Ground-state bootstrap of a loop of three Josephson junctions

Superconducting islands 1 and 2 and the ground, 0, are joined by the junctions 1–0, 1–2 (flux phase π) and 2–0. A junction of the default area, 1, has capacitance C and Josephson energy 3, in units of e²/2C. A further capacitance C joins 1–2. H = 4nᵀc⁻¹n + V, where c is the capacitance matrix in units of C, nⱼ = −i ∂/∂φⱼ counts Cooper pairs, with no cut-off, and
  V = −3 cos φ₁ − 3 cos φ₂ + 3 cos(φ₁ − φ₂).
Bound the ground energy E₀ on both sides.

Bounds, including derived ones, are rounded outwards (lower ones down, upper ones up). Gaps and growth factors come from the printed numbers.

Here c = [3, −2; −2, 3], so the charging energy is 2.4n₁² + 3.2n₁n₂ + 2.4n₂². The ground state is invariant under (φ₁, φ₂) → (−φ₁, −φ₂) and (φ₁, φ₂) → (φ₂, φ₁). For an angle θ, write i[H, θ] = 2κm with [θ, m] = i, and V′ = i[m, V]. The stationarity of m sin tθ is the recursion 2κt⟨m cos tθ m⟩ = ⟨V′ sin tθ⟩ − ½κt³⟨cos tθ⟩. For instance, at t = 1:
  θ = φ₁: κ = 2.4, m = (3n₁ + 2n₂)/3, V′ = 3 sin φ₁ + 2 sin φ₂ − sin(φ₁ − φ₂)
    ⟨m cos θ m⟩ = (15 − 12⟨cos φ₁⟩ − 5⟨cos φ₂⟩ − 15⟨cos 2φ₁⟩ − 10⟨cos(φ₁ + φ₂)⟩ + 10⟨cos(φ₁ − φ₂)⟩ + 5⟨cos(2φ₁ − φ₂)⟩)/48
  θ = φ₁ − φ₂: κ = 1.6, m = 0.5n₁ − 0.5n₂, V′ = 1.5 sin φ₁ − 1.5 sin φ₂ − 3 sin(φ₁ − φ₂)
    ⟨m cos θ m⟩ = (−30 + 15⟨cos φ₁⟩ + 15⟨cos φ₂⟩ − 16⟨cos(φ₁ − φ₂)⟩ − 15⟨cos(2φ₁ − φ₂)⟩ − 15⟨cos(φ₁ − 2φ₂)⟩ + 30⟨cos(2φ₁ − 2φ₂)⟩)/64

For a real periodic F, H is the local energy ε = (H exp F)/exp F plus a positive form in the operators ∂ⱼ − ∂ⱼF. Take
  F = 0.6 cos φ₁ + 0.6 cos φ₂ − 0.7 cos(φ₁ − φ₂)
  ∂₁F = −0.6 sin φ₁ + 0.7 sin(φ₁ − φ₂)
  ∂₂F = −0.6 sin φ₂ − 0.7 sin(φ₁ − φ₂)
  ε = −1.256 − 1.224 cos φ₁ − 1.224 cos φ₂ + 0.432 cos 2φ₁ + 0.576 cos(φ₁ + φ₂) + 1.304 cos(φ₁ − φ₂) + 0.432 cos 2φ₂ − 0.336 cos(2φ₁ − φ₂) − 0.336 cos(φ₁ − 2φ₂) + 0.392 cos(2φ₁ − 2φ₂)
A sum of squares proves ε ≥ −2.57, so E₀ ≥ −2.57. With more harmonics,
  F = 0.67 cos φ₁ + 0.67 cos φ₂ − 0.03 cos 2φ₁ − 0.04 cos(φ₁ + φ₂) − 0.69 cos(φ₁ − φ₂) − 0.03 cos 2φ₂
  ε = −1.47328 − 0.81848 cos φ₁ − 0.81848 cos φ₂ + 0.25068 cos 2φ₁ + 0.332 cos(φ₁ + φ₂) + 1.15856 cos(φ₁ − φ₂) + 0.25068 cos 2φ₂ − 0.09648 cos 3φ₁ − 0.17152 cos(2φ₁ + φ₂) − 0.30552 cos(2φ₁ − φ₂) − 0.17152 cos(φ₁ + 2φ₂) − 0.30552 cos(φ₁ − 2φ₂) − 0.09648 cos 3φ₂ + 0.00432 cos 4φ₁ + 0.0096 cos(3φ₁ + φ₂) + 0.03312 cos(3φ₁ − φ₂) + 0.01216 cos(2φ₁ + 2φ₂) + 0.37512 cos(2φ₁ − 2φ₂) + 0.0096 cos(φ₁ + 3φ₂) + 0.03312 cos(φ₁ − 3φ₂) + 0.00432 cos 4φ₂
Now ε ≥ −2.43, so E₀ ≥ −2.43.

At level L, an operator O combines products of up to L of V's exponentials, and of up to L − 1 with one nⱼ. Every state has ⟨O†O⟩ ≥ 0, and the ground state is stationary and has ⟨O†[H, O]⟩ ≥ 0 too. The least and greatest ⟨H⟩ that they allow bound E₀, by exactly checked semidefinite duals. The gap is from the lower bound to the best trial energy, relative to the energy gained from V, −E₀ ≈ 2.21.

L | operators | lower, from ⟨O†O⟩ alone | lower | upper | gap | seconds
1 | 9 | −2.74 | −2.46 | none | 0.12 | 0.08
2 | 33 | −2.232 | −2.2076 | −1.34 | 0.0012 | 0.2
3 | 75 | −2.2067 | −2.205037 | −1.60 | 5.4×10⁻⁶ | 2

Trial states give E₀ ≤ −1.56 (a product state) and E₀ ≤ −2.205025 (all |nⱼ| ≤ 15). The bootstrap's upper bound can't pass about −1.89, the ground energy with n shifted by (0, 0.5), whose commutators are the same. With constraints left out at level 2:

restriction | lower | distance from the best trial energy grows by
no exponential multiplies an nⱼ | −2.241 | ×14
only multiples of one term's angle | −2.2126 | ×2.9
no product of two exponentials | −2.248 | ×17
no new operator uses φ₁ or φ₂ | −2.32 | ×45
no new operator uses φ₁ − φ₂ | −2.247 | ×16

The constraints bound other means too. The last two columns are uncertified.

mean of | certified at level 2, with ⟨H⟩ ≤ the trial energy | an optimum of ⟨O†O⟩ ≥ 0 at level 1 | product state
cos φ₁ | [0.247, 0.272] | 0.34 | 0.49
cos(φ₁ − φ₂) | [−0.489, −0.437] | −0.46 | 0.24
n₁² | [0.276, 0.307] | 0.24 | 0.14
n₁n₂ | [−0.225, −0.186] | −0.15 | 0 within 10⁻⁴

O = −0.6 sin φ₁ + 0.6 sin φ₂ − sin(φ₁ − φ₂) has zero mean, ⟨O[H, O]⟩ ≤ 1.92 and ⟨O²⟩ ≥ 1.633, so E₁ − E₀ ≤ 1.176 (diagonalization gives 1.042). With a flux phase of 0 on junction 1–2 instead, level 2 and a trial state put E₀ in [−4.9457, −4.9377], lower by at least 2.73. With a flux phase of π/2 on junction 1–2 instead, level 2 and a trial state put E₀ in [−4.0579, −4.0514], lower by at least 1.84. The harmonic approximation min V + ½Σω, with min V ≈ −4.5 and ω ≈ 2.68, 3.46, gives −1.43, which is provably too high.